Ground-state bootstrap of a circuit of five Josephson junctions on four islands

Superconducting islands 1, 2, 3 and 4 and the ground, 0, are joined by the junctions 1–0, 2–0, 2–4, 3–0 (area 0.5) and 3–4. A junction of the default area, 1, has capacitance C and Josephson energy 1, in units of e²/2C. A further capacitance C joins 1–3. H = 4nᵀc⁻¹n + V, where c is the capacitance matrix in units of C, nⱼ = −i ∂/∂φⱼ counts Cooper pairs, with no cut-off, and
  V = −cos φ₁ − cos φ₂ − 0.5 cos φ₃ − cos(φ₂ − φ₄) − cos(φ₃ − φ₄).
Bound the ground energy E₀ on both sides.

Bounds, including derived ones, are rounded outwards (lower ones down, upper ones up). Gaps and growth factors come from the printed numbers.

Here c = [2, 0, −1, 0; 0, 2, 0, −1; −1, 0, 2.5, −1; 0, −1, −1, 2], so the charging energy is 2.75n₁² + n₁n₂ + 3n₁n₃ + 2n₁n₄ + 3n₂² + 2n₂n₃ + 4n₂n₄ + 3n₃² + 4n₃n₄ + 4n₄². The ground state is invariant under (φ₁, φ₂, φ₃, φ₄) → (−φ₁, −φ₂, −φ₃, −φ₄). For an angle θ, write i[H, θ] = 2κm with [θ, m] = i, and V′ = i[m, V]. The stationarity of m sin tθ is the recursion 2κt⟨m cos tθ m⟩ = ⟨V′ sin tθ⟩ − ½κt³⟨cos tθ⟩. For instance, at t = 1:
  θ = φ₁: κ = 2.75, m = (11n₁ + 2n₂ + 6n₃ + 4n₄)/11, V′ = (11 sin φ₁ + 2 sin φ₂ + 3 sin φ₃ − 2 sin(φ₂ − φ₄) + 2 sin(φ₃ − φ₄))/11
    ⟨m cos θ m⟩ = (44 − 121⟨cos φ₁⟩ − 44⟨cos 2φ₁⟩ − 8⟨cos(φ₁ + φ₂)⟩ − 12⟨cos(φ₁ + φ₃)⟩ + 12⟨cos(φ₁ − φ₃)⟩ + 8⟨cos(φ₁ − φ₂)⟩ + 8⟨cos(φ₁ + φ₂ − φ₄)⟩ − 8⟨cos(φ₁ + φ₃ − φ₄)⟩ + 8⟨cos(φ₁ − φ₃ + φ₄)⟩ − 8⟨cos(φ₁ − φ₂ + φ₄)⟩)/484
  θ = φ₂: κ = 3, m = (n₁ + 6n₂ + 2n₃ + 4n₄)/6, V′ = (sin φ₁ + 6 sin φ₂ + sin φ₃ + 2 sin(φ₂ − φ₄) − 2 sin(φ₃ − φ₄))/6
    ⟨m cos θ m⟩ = (6 − 18⟨cos φ₂⟩ + 2⟨cos φ₄⟩ − ⟨cos(φ₁ + φ₂)⟩ + ⟨cos(φ₁ − φ₂)⟩ − 6⟨cos 2φ₂⟩ − ⟨cos(φ₂ + φ₃)⟩ + ⟨cos(φ₂ − φ₃)⟩ − 2⟨cos(2φ₂ − φ₄)⟩ + 2⟨cos(φ₂ + φ₃ − φ₄)⟩ − 2⟨cos(φ₂ − φ₃ + φ₄)⟩)/72

For a real periodic F, H is the local energy ε = (H exp F)/exp F plus a positive form in the operators ∂ⱼ − ∂ⱼF. Take
  F = 0.24 cos φ₁ + 0.25 cos φ₂ + 0.13 cos φ₃ + 0.25 cos(φ₂ − φ₄) + 0.25 cos(φ₃ − φ₄)
  ∂₁F = −0.24 sin φ₁
  ∂₂F = −0.25 sin φ₂ − 0.25 sin(φ₂ − φ₄)
  ∂₃F = −0.13 sin φ₃ − 0.25 sin(φ₃ − φ₄)
  ∂₄F = 0.25 sin(φ₂ − φ₄) + 0.25 sin(φ₃ − φ₄)
  ε = −0.3858 − 0.34 cos φ₁ − 0.25 cos φ₂ − 0.11 cos φ₃ − 0.095 cos φ₄ + 0.0792 cos 2φ₁ + 0.03 cos(φ₁ + φ₂) + 0.0468 cos(φ₁ + φ₃) − 0.0468 cos(φ₁ − φ₃) − 0.03 cos(φ₁ − φ₂) + 0.09375 cos 2φ₂ + 0.0325 cos(φ₂ + φ₃) − 0.25 cos(φ₂ − φ₄) − 0.095 cos(φ₂ − φ₃) + 0.02535 cos 2φ₃ − 0.25 cos(φ₃ − φ₄) − 0.03 cos(φ₁ + φ₂ − φ₄) + 0.03 cos(φ₁ + φ₃ − φ₄) − 0.03 cos(φ₁ − φ₃ + φ₄) + 0.03 cos(φ₁ − φ₂ + φ₄) + 0.0625 cos(2φ₂ − φ₄) − 0.095 cos(φ₂ + φ₃ − φ₄) + 0.0625 cos(φ₂ − φ₃ + φ₄) + 0.0325 cos(φ₂ − φ₃ − φ₄) + 0.0325 cos(2φ₃ − φ₄) + 0.09375 cos(2φ₂ − 2φ₄) + 0.0625 cos(φ₂ + φ₃ − 2φ₄) + 0.09375 cos(2φ₃ − 2φ₄)
A sum of squares proves ε ≥ −1.45, so E₀ ≥ −1.45.

At level L, an operator O combines products of up to L of V's exponentials, and of up to L − 1 with one nⱼ. Every state has ⟨O†O⟩ ≥ 0, and the ground state is stationary and has ⟨O†[H, O]⟩ ≥ 0 too. The least and greatest ⟨H⟩ that they allow bound E₀, by exactly checked semidefinite duals. The gap is from the lower bound to the best trial energy, relative to the energy gained from V, −E₀ ≈ 0.734.

L | operators | lower, from ⟨O†O⟩ alone | lower | upper | gap | seconds
1 | 15 | −1.313 | −0.945 | none | 0.29 | 0.08
2 | 99 | −0.771 | −0.7400 | 2.109 | 0.0087 | 79

Trial states give E₀ ≤ −0.404 (a product state) and E₀ ≤ −0.7336 (all |nⱼ| ≤ 6). The bootstrap's upper bound can't pass about −0.12, the ground energy with n shifted by (0.5, 0.5, 0.5, 0.5), whose commutators are the same. With constraints left out at level 2:

restriction | lower | distance from the best trial energy grows by
no exponential multiplies an nⱼ | −0.772 | ×6.0
no new operator uses φ₂ | −0.772 | ×6.0
no new operator uses φ₃ − φ₄ | −0.772 | ×6.0

The constraints bound other means too. The last two columns are uncertified.

mean of | certified at level 2, with ⟨H⟩ ≤ the trial energy | an optimum of ⟨O†O⟩ ≥ 0 at level 1 | product state
cos φ₁ | [0.314, 0.372] | 0.47 | 0.33
cos φ₂ | [0.318, 0.382] | 0.48 | 0.34

With a flux phase of π on junction 3–4 instead, level 2 and a trial state put E₀ in [−0.6722, −0.6697], higher by at least 0.0614.